Bound states of a network with eight attractive vertices and three leads

The wires are AB, AD, BC, CE, DF, EG, GH, HI, IJ, JK, JL, KN, LM, MN of length 1. Half-infinite leads start at C, D and K. A continuous ψ has the energy ∫ψ′² + Σαψ(vertex)², with α = −3 at F, G and I; α = −2 at A, B, H, K and M; α = 0 at C, D and J; α = 2 at E, L and N. Count the levels λ = −κ² below the continuum, and bound them.

Bounds on λ and κ are rounded outwards (lower ones down, upper ones up), and for the supersolution κ coth κℓ is rounded down and κ/sinh κℓ up. Percentages and factors come from the printed bounds, and are rounded up.

For given vertex values, named after the vertices, the least energy is approached with ψ linear on the wires and nearly constant on the leads:

2C² + 2D² + 4E² − 2F² − G² − I² + 3J² + 4L² + 4N² − 2AB − 2AD − 2BC − 2CE − 2DF − 2EG − 2GH − 2HI − 2IJ − 2JK − 2JL − 2KN − 2LM − 2MN
= −2(F + D/2)² + (5/2)(D − 2A/5)² − (2/5)(A + 5B/2)² + (5/2)(B − 2C/5)² + (8/5)(C − 5E/8)² + (27/8)(E − 8G/27)² − (35/27)(G + 27H/35)² + (27/35)(H − 35I/27)² − (62/27)(I + 27J/62)² + (213/62)(J − 62K/213 − 62L/213)² − (62/213)(K + L + 213N/62)² + 4(L − M/4 + N/4)² − (1/4)(M + 3N)² + (585/62)N².

With six negative squares, there are exactly six negative levels.

Cutting every wire at its midpoint lowers all levels, and forcing ψ = 0 at a vertex's neighbours raises the lowest. Either way, each attractive vertex is left at the centre of a star, whose κ solves one equation.

vertex | cut star | pinned star
A, B, H, M | κ[2 tanh(κ/2)] = 2, κ ≤ 1.544 | unbound: Σ1/ℓ = 2 ≥ 2
F | κ[tanh(κ/2)] = 3, κ ≤ 3.244 | κ[coth(κ)] = 3, κ ≥ 2.98
G, I | κ[2 tanh(κ/2)] = 3, κ ≤ 1.981 | κ[2 coth(κ)] = 3, κ ≥ 1.28
K | κ[1 + 2 tanh(κ/2)] = 2, κ ≤ 1.028 | unbound: Σ1/ℓ = 2 ≥ 2

So −10.6 ≤ λ₁ ≤ −8.88.

For given vertex values, the least energy plus κ²∫ψ² is a quadratic form. Its matrix Q has the diagonal α + κ×(leads) + Σκ coth κℓ and the off-diagonals −κ/sinh κℓ. At κ = 3, (κ coth κℓ, κ/sinh κℓ) is (3.014, 0.300) for ℓ = 1. Rounded down and applied to (1, 1, 1, 1, 1, 22, 1, 1, 1, 1, 1, 1, 1, 1), Q gives

A: 4.028×1 − 0.300×(1 + 1) = 3.428
B: 4.028×1 − 0.300×(1 + 1) = 3.428
C: 9.028×1 − 0.300×(1 + 1) = 8.428
D: 9.028×1 − 0.300×(1 + 22) = 2.128
E: 8.028×1 − 0.300×(1 + 1) = 7.428
F: 0.014×22 − 0.300×1 = 0.008
G: 3.028×1 − 0.300×(1 + 1) = 2.428
H: 4.028×1 − 0.300×(1 + 1) = 3.428
I: 3.028×1 − 0.300×(1 + 1) = 2.428
J: 9.042×1 − 0.300×(1 + 1 + 1) = 8.142
K: 7.028×1 − 0.300×(1 + 1) = 6.428
L: 8.028×1 − 0.300×(1 + 1) = 7.428
M: 4.028×1 − 0.300×(1 + 1) = 3.428
N: 8.028×1 − 0.300×(1 + 1) = 7.428

Such a positive vector with no negative row (a supersolution) makes Q positive semidefinite, so λ₁ ≥ −9. In general Q has one negative pivot for each level below −κ². Take the pivots from A to N.

At κ = 2.996 they are 4.02, 4.00, 9.00, 9.00, 8.01, 0.00099, 3.01, 3.99, 3.00, 9.00, 7.01, 8.01, 4.01, 7.99, and at 2.995 the negative one is F's −5.3×10⁻⁶, so −8.9761 ≤ λ₁ ≤ −8.9700.
At κ = 1.681 they are 1.60, 1.34, 4.97, 4.97, 5.52, −1.28, 0.527, 0.806, 0.082, 0.264, 1.69, 2.51, 1.44, 4.75, and at 1.68 the negative ones are F's −1.3 and J's −0.11, so −2.8258 ≤ λ₂ ≤ −2.8224.
At κ = 1.372 they are 1.12, 0.628, 3.61, 3.52, 4.96, −1.60, 0.0098, −55.4, 0.131, 0.466, 1.31, 2.86, 0.928, 3.63, and at 1.371 the negative ones are F's −1.6, H's −66 and N's −1.6, so −1.8824 ≤ λ₃ ≤ −1.8796.
At κ = 1.236 they are 0.928, 0.265, 1.84, −0.264, 7.26, −0.062, 1.00, 0.315, −2.03, 4.70, 2.03, 4.79, 0.799, 3.84, and at 1.235 the negative ones are D's −0.39, F's −0.42, G's −0.061 and I's −0.13, so −1.5277 ≤ λ₄ ≤ −1.5252.
At κ = 0.818 they are 0.427, −1.45, 3.80, 3.44, 4.19, −2.02, −0.764, 1.48, −1.12, 4.36, 1.06, 4.21, 0.236, 0.0081, and at 0.817 the negative ones are B's −1.5, F's −2.0, G's −0.77, I's −1.1 and N's −0.016, so −0.6692 ≤ λ₅ ≤ −0.6674.
At κ = 0.271 they are 0.049, −20.0, 2.37, 1.95, 3.55, −2.49, −1.22, 0.845, −2.11, 3.54, 0.044, 2.03, −0.431, 0.037, and at 0.27 the negative ones are B's −20, F's −2.5, G's −1.2, I's −2.1, M's −0.45 and N's −0.27, so −0.07345 ≤ λ₆ ≤ −0.07290.

Against those upper bounds, κ² of the deepest cut stars overstates the binding energies by at most 18%, 40%, a factor of 2.1, 57%, a factor of 3.6 and a factor of 33, and the supersolution, with κ set just above the numerical ground state's, overstates the first by at most 0.34%.